Covering a molecule with small reduced density matrices: 7 electrons in 6 orbitals of the radical [CH2]COC with its C2–O bond stretched to 1.65 Å

The radical C₃H₇O (SMILES [CH2]COC, with its heavy atoms numbered from the left), with its C2–O bond stretched from 1.41 to 1.65 Å. Bond lengths in Å: C1–C2 1.47. We keep 7 electrons in 6 localized ROHF/6-31G* orbitals of the doublet, and freeze the other 26. Filled in the mean field: 1 = σ(C2–O), 2 = σ(C1–C2), 3 = sp(O). Half filled: 4 = p(C1). Empty: 5 = σ*(C2–O), 6 = σ*(C1–C2).

H = Σ h_pq E_pq + ½ Σ (pq|rs)(E_pq E_rs − δ_qr E_ps), where E_pq = a_p†a_q + b_p†b_q, and a and b annihilate up and down electrons. Our bounds are for this finite model, defined by these rounded integrals, with h_pq = h_qp, (pq|rs) = (qp|rs) = (rs|pq) and all others zero. Repulsion integrals under 8 were replaced by their mean field. All energies are in millihartree.
h11 = −3460, h22 = −3144, h33 = −3441, h44 = −2130, h55 = −2725, h66 = −2124, h12 = −92, h13 = −286, h14 = −29, h15 = 210, h16 = 22, h23 = 6, h24 = 3, h25 = −94, h26 = 123, h34 = −1, h35 = 126, h36 = −1, h45 = 81, h56 = 103
(11|11) = 713, (11|22) = 356, (11|33) = 566, (11|44) = 243, (11|55) = 612, (11|66) = 361, (22|22) = 730, (22|33) = 236, (22|44) = 469, (22|55) = 430, (22|66) = 649, (33|33) = 890, (33|44) = 186, (33|55) = 489, (33|66) = 241, (44|44) = 536, (44|55) = 273, (44|66) = 463, (55|55) = 615, (55|66) = 437, (66|66) = 631
(12|12) = 10, (13|13) = 41, (15|15) = 176, (16|16) = 11, (24|24) = 36, (25|25) = 22, (26|26) = 149, (35|35) = 38, (46|46) = 27, (56|56) = 27
(11|12) = 19, (11|13) = 51, (11|14) = 21, (11|15) = −94, (11|25) = 31, (11|26) = −71, (11|35) = −47, (11|45) = −24, (11|56) = −24, (22|14) = −12, (22|15) = 95, (22|16) = −25, (22|35) = −26, (22|36) = 9, (33|13) = 10, (33|14) = 22, (33|15) = −184, (33|16) = 17, (33|25) = 20, (33|26) = −32, (33|35) = 15, (33|36) = −17, (33|45) = −24, (33|56) = −20, (44|14) = −11, (44|15) = 38, (44|16) = −18, (44|26) = 96, (44|35) = −12, (44|45) = 22, (55|12) = 15, (55|13) = 29, (55|14) = 11, (55|25) = 19, (55|26) = −99, (55|35) = −39, (55|45) = −20, (55|56) = −9, (66|14) = −10, (66|15) = 96, (66|16) = −20, (66|35) = −27, (66|36) = 8
(12|15) = 8, (12|25) = 13, (12|26) = −12, (12|56) = −13, (13|15) = −17, (13|35) = −36, (14|15) = −14, (15|16) = −13, (15|26) = −36, (15|56) = 9, (16|25) = −11, (16|56) = 14, (24|46) = 27, (25|56) = −22, (26|35) = 9, (26|45) = 14

We want to raise a lower bound on the energy E of the lowest doublet by treating small clusters of orbitals exactly. Which clusters should they be, and how much does it matter that they agree where they overlap? The variational 2-RDM (two-electron reduced density matrix) lower bound, or bootstrap, is a semidefinite program. Its unknowns are the one- and two-body moments (expectation values), and it minimizes ⟨H⟩ under conditions that the true state meets. The moments that it finds, the minimizer, need not be those of any state. They can be taken real, and averaged over spin rotations. For an open shell, averaging over rotations makes the program smaller but the bound weaker. We start with the sum rules ⟨N⟩ = 7, ⟨E_pq N⟩ = 7⟨E_pq⟩ and ⟨S²⟩ = ¾, and with ⟨O†O⟩ ≥ 0 for every O that removes two electrons (the P condition), adds two (Q) or moves one (G). At each step we try several further conditions, and keep the cheapest that gains at least two thirds as much as the best.

For orbital 1, say, α1 = a1†a1, β1 = b1†b1, α1′ = 1 − α1, n1 = E11, m1 = 2 − n1, q1 = n1 − 1, S1 is its spin, and z1 and s1 project on zero and single occupation. A configuration lists the number of electrons in each orbital. The upper bound comes from a trial state, here the lowest doublet eigenvector, at −13636.795. Its main configurations, with their weights rounded down, are 222100 97.1%, 022120 1.7%, 202102 0.54%, 212101 0.15%, 121120 0.10%, 112111 0.09%. Numbers are computed in floating point unless they are called proved. Proved bounds are rounded outwards. Unproved energies and gains can be off by 1 in their last digit, as we round them so that they add up. Working uses the printed numbers, an expectation value given without working uses the unrounded moments, and a 0 may be a small number rounded.

Step 1. P, Q and G give −13640.330, which leaves a gap of 3.535. We show a few of the moments, rounded, in units of 10⁻⁴. We mostly pick ones that differ a lot from the trial state's, or that a test below depends on.
moment | meaning | trial state | minimizer
z1 | σ(C2–O) empty | 177 | 183
z2 | σ(C1–C2) empty | 57 | 83
S1·S4 | spin correlation of σ(C2–O) and p(C1) | 0 | 69
S4·S5 | spin correlation of p(C1) and σ*(C2–O) | −1 | −65
E62 | an electron from σ(C1–C2) to σ*(C1–C2) | 48 | 39
E62² | a pair from σ(C1–C2) to σ*(C1–C2) | −1485 | −1596
E42E64 | electrons from σ(C1–C2) to p(C1) and from p(C1) to σ*(C1–C2) | −552 | −940
Against the trial state, the minimizer changes the terms of H that move no electrons by +4.13. Among the others, it saves most on moving an electron from σ(C1–C2) to σ*(C1–C2) (−2.35), then a pair from σ(C1–C2) to σ*(C1–C2) (−1.66), then two electrons from σ(C2–O) and σ(C1–C2) to σ*(C2–O) and σ*(C1–C2) (−1.17).

Erdahl's T1 condition is ⟨O†O + OO†⟩ ≥ 0 for any sum O of products of three annihilators. The three-body terms cancel. T2 is like T1, but for products of a creator followed by two annihilators. The negative eigenvalues of the whole T1 matrix, over spin orbitals, add up to −654 in those units, with most weight on products of the orbitals 145 (23%), 246 (19%), 256 (15%) and 125 (7%). Those of T2 add up to −2865, led by 1†14 (6%), 5†45 (6%), 6†46 (6%) and 4†15 (5%).

To find the numbered tests, we scan thousands of simple inequalities at the minimizer, and pick a few that it breaks, favouring short ones with a large estimated gain.

(1) An odd number of electrons in p(C1) leaves a net spin. With Y = q4 and T = 2 S1 − S4, Y + 2Tz is odd, so its square is at least 1, and averaging over rotations gives 3Y² + 4T² ≥ 3.
⟨Y²⟩ = ⟨1 − s4⟩ = 10000 − 9986 = 14
⟨T²⟩ = ⟨3 s1 + ¾ s4 − 4 S1·S4⟩ = 3(32) + ¾(9986) − 4(69) = 7309.5
⟨3Y² + 4T² − 3⟩ = 3(14) + 4(7309.5) − 30000 = −720, which is impossible. The trial state gives 345.

(2) This tests the amplitude for moving an electron from σ(C1–C2) to σ*(C1–C2) with the T2 operators u = b2†a2a6 and v = b4†a2a4, writing (u,v) for ⟨u†v + vu†⟩.
(u,u) = ⟨α2β2′α6 + α2′β2α6′⟩ = ⟨½ m2 − z2 + ⅔ S2·S6⟩ = ½(169) − 83 + ⅔(−1) ≈ 0.8
(v,v) = ⟨α2α4β4′ + α2′α4′β4⟩ = ⟨½ s4 + ⅔ S2·S4⟩ = ½(9986) + ⅔(−4) ≈ 4990
(u,v) = ⟨−a6†b4†b2a4⟩ = ⟨−⅙ E62 − ⅙ E62q4 − ⅓ E42E64⟩ = −⅙(39) − ⅙(−5) − ⅓(−940) ≈ 308
For O = 20u − v, (O,O) = 400(0.8) + 4990 − 40(308) = −7010, which is impossible. The trial state gives 3278.

We can ask that a few orbitals have a positive reduced density matrix, with only the electron numbers and spins that the other orbitals can complete. Its higher moments are new unknowns, shared with any other condition on those orbitals.
A condition's cost is its number of Lagrange multipliers: one for an equation or inequality, and r(r + 1)/2 for each spin block with r rows, which makes 2034 for P, Q and G. Its least eigenvalue is that of its matrix at the current minimizer, in the moments' units, with a row for each distinct product of operators. Its gain is the rise in the bound when we add it and solve again. A density matrix has a row for each allowed state. Higher moments are chosen to make the least eigenvalue as large as possible, even where kept conditions share them.
We rank the small sets of orbitals by an estimate of their gain, and try the leading ones and a few others.
condition | cost | least eigenvalue | gain
density matrix of {1,4} | 15 | −31 | 0.058
density matrix of {1,2,6} | 104 | −1.1 | 0.259
density matrix of {2,3,6} | 104 | −0.23 | 0.039
density matrix of {2,4,6} | 104 | −4.7 | 1.885
density matrix of {2,5,6} | 104 | −0.88 | 0.425
We keep the density matrix of {2,4,6}, and the gap falls to 1.650.

T2′ extends T2 by letting each of its two squares add its own single annihilators, on any of the same orbitals, to O. Braces limit O to some orbitals. Doublet or quartet limits O to that spin. Three-positivity is ⟨O†O⟩ ≥ 0 for every O with terms of degree one and three, with the three-body moments as new unknowns.
How much of that density matrix was needed? Each of these follows from it, and is tried in its place.
condition | cost | least eigenvalue | gain | part of its gain
T1 on {2,4,6} | 37 | −45 | 1.675 | 89%
quartet T2 on {2,4,6} | 45 | −19 | 0.886 | 47%
density matrices of {2,4}, {2,6} and {4,6} | 45 | −1.7 | 0.021 | 1%
T2′ on {2,4,6} | 606 | −62 | 1.793 | 95%
T1 on {2,4,6} plus T2′ on {2,4,6} | 643 | – | 1.799 | 95%
three-positivity on {2,4,6} | 1094 | −49 | 1.861 | 99%

Step 2.
moment | meaning | trial state | minimizer
q4n5 | excess electrons in p(C1) times electrons in σ*(C2–O) | 1 | 29
S1·S4 | spin correlation of σ(C2–O) and p(C1) | 0 | 73
S4·S5 | spin correlation of p(C1) and σ*(C2–O) | −1 | −68
E54² | a pair from p(C1) to σ*(C2–O) | 0 | −5
E61E52 | electrons from σ(C2–O) to σ*(C1–C2) and from σ(C1–C2) to σ*(C2–O) | 32 | 285

(3) An orbital that is empty or doubly occupied acts as a spin ½ (Anderson's pseudospin), which adding a pair flips. W = ¼[(n4 − 1)(n5 − 1) − (E45² + E54²)] is a product of the pseudospins of p(C1) and σ*(C2–O). It is ¼ or −¾ if neither is singly occupied, and otherwise 0. So W ≤ ¼(1 − s4).
⟨¼(1 − s4) − W⟩ = ⟨¼ + ¼ q4 − ¼ s4 − ¼ q4n5 + ½ E54²⟩ = 2500 + ¼(9) − ¼(9988) − ¼(29) + ½(−5) = −4.5, which is impossible. The trial state gives 1.7.

(4) The spin of σ*(C2–O) can't pair fully with σ(C2–O) and p(C1) at once. They have spin j ≤ 1, and its product with a spin ½ is at least −(j + 1)/2. So S5·(S1 + S4) ≥ −s5.
⟨s5 + S1·S5 + S4·S5⟩ = 19 + (−9) + (−68) = −58, which is impossible. The trial state gives 15.6.

An independent density matrix keeps its higher moments to itself, which matters only if it has two or more orbitals in common with another.
condition | cost | least eigenvalue | gain if independent | gain
density matrix of {4,5} | 15 | −8.9 | – | 0.060
density matrix of {1,2,6} | 104 | −0.92 | 0.196 | 0.202
density matrix of {1,4,5} | 104 | −8.3 | – | 0.096
density matrix of {2,3,6} | 104 | −0.20 | 0.079 | 0.087
density matrix of {2,5,6} | 104 | −0.79 | 0.354 | 0.371
We keep the density matrix of {2,5,6}, and the gap falls to 1.279.

Step 3.
moment | meaning | trial state | minimizer
m2n5 | holes in σ(C1–C2) times electrons in σ*(C2–O) | 23 | 69
S1·S4 | spin correlation of σ(C2–O) and p(C1) | 0 | 58
S4·S5 | spin correlation of p(C1) and σ*(C2–O) | −1 | −52
E62² | a pair from σ(C1–C2) to σ*(C1–C2) | −1485 | −1508
E61E52 | electrons from σ(C2–O) to σ*(C1–C2) and from σ(C1–C2) to σ*(C2–O) | 32 | 274

The negative eigenvalues of T1 add up to −440, led by 145 (29%), 246 (13%), 125 (10%) and 256 (7%). Those of T2 add up to −1608, led by 1†14 (9%), 4†15 (9%), 5†45 (8%) and 5†15 (4%).

condition | cost | least eigenvalue | gain if independent | gain
density matrix of {1,2,6} | 104 | −0.46 | 0.021 | 0.048
density matrix of {1,3,4} | 104 | −7.1 | – | 0.031
density matrix of {1,4,5} | 104 | −6.5 | – | 0.065
density matrix of {1,4,6} | 104 | −6.5 | 0.028 | 0.028
density matrix of {4,5,6} | 104 | −1.7 | 0.049 | 0.053
We keep the density matrix of {1,4,5}, and the gap falls to 1.214.

In one more step we solve with 5 conditions, but the one that we would keep narrows the gap by only 3%. We stop without it.

These three additions cost 312. Leaving out each addition in turn would lose 1.819, 0.340 and 0.065. For comparison, P, Q and G would leave 1.047 with the density matrices of all triples at a cost of 2080, or 0.595 with all of T1 at a cost of 2695, or 0.025 with all of T2′ at a cost of 30201.

For the member of the multiplet with Sz = S, which S₊ annihilates, instead of the average over rotations, P, Q and G alone would cost 5772 and leave an energy gap of 1.321.

For the conditions that we kept, the Lagrange multipliers write H as a constant plus terms with nonnegative expectation values (a sum-of-squares certificate, too long to print). Rounding them and the trial state, checking in exact arithmetic and rounding the result outwards proves −13638.010 ≤ E ≤ −13636.795.
Evaluating the certificate in the trial state shows where the remaining gap is, rounded so as to add up: 0.045 in P, 0.119 in Q, 0.735 in G, 0.185 in the density matrix of {2,4,6}, 0.095 in the density matrix of {2,5,6} and 0.035 in the density matrix of {1,4,5}.